Casimir inequalities for the spin-3/2 Heisenberg chain

Each site n ∈ ℤ has a spin Sₙ of length 3/2 (ħ = 1), and

H = Σₙ Sₙ·Sₙ₊₁.

Bound the ground-state energy per site, e, in exact rationals by adding angular momenta.

Bounds and percentage ranges are rounded outwards (lower ends down, upper ends up). The gap and percentages come from the printed bounds.

Averaged over n, let x = ⟨Sₙ·Sₙ₊₁⟩, so that e = x. A block here is two groups of spins, with one coupling inside each and one between them. The pairs in a group of total length A add up to [A(A + 1) − Σs(s + 1)]/2, and groups of lengths A ≥ B have a scalar product in [−B(A + 1), AB]. A block's lowest level is a linear inequality on the means, and a linear program combines these.

Single bonds give x ≥ −15/4, so e ≥ −15/4 = −3.75.

Blocks of three spins:
- S₂·(S₁ + S₃) ≥ −3/2×(3 + 1), so x ≥ −3 (the last optimum had −15/4).
Then e = x ≥ −3. An optimal point is x = −3. Such blocks of four, five or six gain nothing in x alone.

All two-group blocks of up to six among seven consecutive spins, with 6 unknowns, stay at −3.

From above, take products of blocks in which two groups at full length are coupled to their least total spin. The projection theorem gives the moments, and a bond between blocks has their product. Periods of 1, 2, 3, 4 and 6 sites were searched.
- Single spins, repeated every two sites: point S₁ up and S₂ down. Then x = −9/4, so e ≤ −9/4 = −2.25.
- Pairs: nothing lower was found.
- Up to five spins, repeated every six sites: couple S₁ + S₃ (spin 3) with S₂ to total spin 3/2, pointing up, so that, for example, ⟨S₁·S₂⟩ = −3, ⟨Sᶻ₁⟩ = 6/5 and ⟨Sᶻ₂⟩ = −9/10; likewise S₄ + S₆ with S₅, pointing down. Then x = (−4×3 − 2×36/25)/6 = −62/25, so e ≤ −62/25 = −2.48.

Numerically, locally translation-invariant density matrices on 5 spins certify e ≥ −2.899 (0.5 s), and a matrix-product state of bond dimension 32 certifies e ≤ −2.828 (0.7 s). The gap between the rational bounds −3 and −62/25 is 0.520, about 18% of |e| ≈ 2.828. By the numerical bounds, the rational lower bound's own error is 19 to 34% of that gap.

The matrix-product state has x = −2.828 (uncertified).